Weighted clusters for the spin-1/2 XXZ model on the breathing pyrochlore lattice, J = (1, 0.3), Δ = 3

Spins 1/2 sit on the infinite breathing pyrochlore lattice. Its 3D cell has four sites (A1 to A4), and A2(0,0,1) is A2 shifted by (0,0,1) cells. Each cell's twelve bonds form two symmetry classes:
class 1, J₁ = 1: A1–A2, A1–A3, A1–A4, A2–A3, A2–A4, A3–A4 (making tetrahedra)
class 2, J₂ = 0.3: A1–A2(0,0,1), A1–A3(0,−1,0), A1–A4(−1,0,0), A2–A3(0,−1,−1), A2–A4(−1,0,−1), A3–A4(−1,1,0) (making tetrahedra)
H = Σ J (SˣᵢSˣⱼ + SʸᵢSʸⱼ + Δ SᶻᵢSᶻⱼ) counts each bond once, with Δ = 3 and ħ = 1. Bound the ground-state energy per site, e.

Bounds are rounded outwards (lower ones down, upper ones up), and a tiny safety margin can shift even round values. Gaps and percentages come from the printed numbers.

Let t₁, t₂ be the means of ⟨SˣSˣ + SʸSʸ⟩ over each class and z₁, z₂ those of ⟨SᶻSᶻ⟩ over each class. Then e = 1.5 t₁ + 0.45 t₂ + 4.5 z₁ + 1.35 z₂. One bond splits by its total Sᶻ, with levels −1.25, −0.25, 0.75 in class 1; −0.375, −0.075, 0.225 in class 2. Term by term, e ≥ −(3/2) × 1.25 − (3/2) × 0.375 = −2.4375.

Any state bounds e from above. These repeat a unit along the given cell vectors, perhaps with commuting or disjoint gates on top, so that interval arithmetic can evaluate them on the infinite lattice.
optimized unit | repeated by | e ≤
four unentangled spins | (1,0,0) (0,1,0) (0,0,1) | −0.4875 + 10⁻⁶
four spins with 12 commuting gates exp(−iθSᶻSᶻ), one a bond, in local axes | (1,0,0) (0,1,0) (0,0,1) | −0.625 + 10⁻⁶
one 16-site cluster | (1,1,1) (1,−1,1) (1,−1,−1) | −0.6378
one 16-site cluster joined by four 4-site gates | (1,1,1) (1,−1,1) (1,−1,−1) | −0.6380

For Anderson's cluster bound, spread one cell's total couplings, 6 for t₁, 1.8 for t₂, 18 for z₁ and 5.4 for z₂, over the matching terms in a cluster, to make an operator W. Averaged over its symmetry copies, ⟨W⟩ = 4e in the ground state, so e ≥ λ/4 for its lowest eigenvalue λ. The weights can be tuned, and other terms added with weights that cancel over equivalent places, since neither changes that average. These are six of 46 clusters tried with tuned weights, each the best trade-off of bound and simplicity in its size range, except V, picked as a weaker contrast:
I, a class-1 triangle with two of its ten neighbours: A1, A2, A4, A1(0,0,−1), A4(−1,0,−1)
II, A1 with its six neighbours: A1, A2, A3, A4, A2(0,0,1), A3(0,−1,0), A4(−1,0,0)
III, A1 with its six neighbours and one further site: A1, A2, A3, A4, A2(0,0,1), A3(0,−1,0), A4(−1,0,0), A1(0,0,1)
IV, a class-1 bond with its eight neighbours and two further sites: A1, A2, A3, A4, A1(0,0,−1), A2(0,0,1), A1(0,0,1), A2(0,0,−1), A3(0,−1,0), A4(−1,0,0), A3(0,−1,−1), A4(−1,0,−1)
V, a hexagon with six of its twelve neighbours: A1, A2, A3(0,−1,−1), A1(0,−1,−1), A2(0,−1,0), A3(0,−1,0), A4(−1,0,0), A4(−1,0,−1), A4(−1,−1,−1), A1(0,0,−1), A2(0,0,1), A3(0,−2,−1)
VI, a class-1 bond with its eight neighbours and four further sites: A1, A2, A1(0,0,−1), A3, A4, A3(0,−1,−1), A4(−1,0,−1), A2(0,0,1), A3(0,−1,0), A4(−1,0,0), A1(0,0,1), A3(0,0,1), A4(0,0,1), A2(0,0,−1)

The table has certified lower bounds on e, with the number of free weights in brackets. The gap is from a row's best bound to the best trial state's energy, relative to that energy's magnitude, 0.6380.
cluster | sites | bonds by class | equal weights | tuned weights | added pair terms | added four-site terms | gap | seconds
I | 5 | 3+3 | −0.8126 | −0.8126 (4) | none free | none free | 27% | <0.1
II | 7 | 6+6 | −0.7330 | −0.6833 (4) | none free | −0.6833 (6) | 7.1% | 0.2
III | 8 | 7+6 | −0.9057 | −0.6833 (14) | −0.6833 (24) | −0.6832 (179) | 7.1% | 1
IV | 12 | 8+12 | −1.0361 | −0.6830 (12) | −0.6830 (22) | not run | 7.1% | 4
V | 12 | 3+18 | −1.9700 | −1.8912 (6) | −1.8892 (12) | not run | 196% | 1
VI | 14 | 13+12 | −0.8228 | −0.6799 (30) | −0.6795 (74) | not run | 6.5% | 60
On VI, tuned weights close 77% of the gap from −0.8228 and added pair terms 0.22%. The 8 sites of III beat the 12 of V by 1.206.

Number the sites of II from 1 to 7. Each row's terms share its weight evenly.
for | terms | equal weight | mean in a ground state of that W | tuned weight
t₁ | 1–2, 1–3, 1–4 | 3 | −0.151 | 4.526
t₁ | 2–3, 2–4, 3–4 | 3 | −0.167 | 1.474
t₂ | 1–5, 1–6, 1–7 | 0.9 | −0.019 | 1.629
t₂ | 5–6, 5–7, 6–7 | 0.9 | −0.167 | 0.171
z₁ | 1–2, 1–3, 1–4 | 9 | −0.083 | 12.388
z₁ | 2–3, 2–4, 3–4 | 9 | −0.083 | 5.612
z₂ | 1–5, 1–6, 1–7 | 2.7 | −0.035 | 4.055
z₂ | 5–6, 5–7, 6–7 | 2.7 | −0.083 | 1.345
Equal weights let t₂ be −0.167 on 5–6 but −0.019 on the equivalent 1–5. Tuning gives these two terms the weights 0.057 and 0.54, and both means become −0.050 in a mixture of the tuned W's lowest states. For total Sᶻ = 1/2, 3/2, 5/2, 7/2, W's lowest levels are −2.7331, −2.7329, −2.7331, 5.8500. With these rounded weights, interval Cholesky factorization proves W ≥ −2.7331, so e ≥ −0.6833.

The best lower bound is the table's entry for VI with added pair terms, whose certificate isn't printed. So −0.6795 ≤ e ≤ −0.6380, which is 0.1505 to 0.1920 below the unentangled state's −0.4875. Diagonalizing 16 sites with periods (1,1,1) (1,−1,1) (1,−1,−1) gives an uncertified −0.6771.
uncertified mean | optimum of cluster VI | best trial state | difference × coefficient in e
t₁ | −0.1497 | −0.1570 | −0.0110
t₂ | −0.0446 | −0.0078 | 0.0166
z₁ | −0.0817 | −0.0830 | −0.0059
z₂ | −0.0496 | −0.0189 | 0.0414
The last column adds up to 0.0411, which differs from cluster VI's gap of 0.0415 owing to rounding.

Retuning cluster IV, without added terms, at other values of Δ gives these bounds, beside its uncertified means:
Δ | e ≥ | t₁ | t₂ | z₁ | z₂
0 | −0.2744 | −0.16 | −0.08 | −0.07 | −0.02
1 | −0.4018 | −0.16 | −0.07 | −0.08 | −0.03
2 | −0.5396 | −0.15 | −0.06 | −0.08 | −0.04
4 | −0.8300 | −0.14 | −0.04 | −0.08 | −0.06
5 | −0.9795 | −0.14 | −0.04 | −0.08 | −0.06
7 | −1.2839 | −0.13 | −0.03 | −0.08 | −0.07
Used as a trial state at another Δ, the original ground state has energy e + (1.5 z₁ + 0.45 z₂)(Δ − 3), which can't be below that row's bound. Since e ≤ −0.6380, Δ = 7 gives 1.5 z₁ + 0.45 z₂ ≥ (−1.2839 + 0.6380)/4 ≥ −0.162 and Δ = 0 gives 1.5 z₁ + 0.45 z₂ ≤ (−0.2744 + 0.6380)/(−3) ≤ −0.121.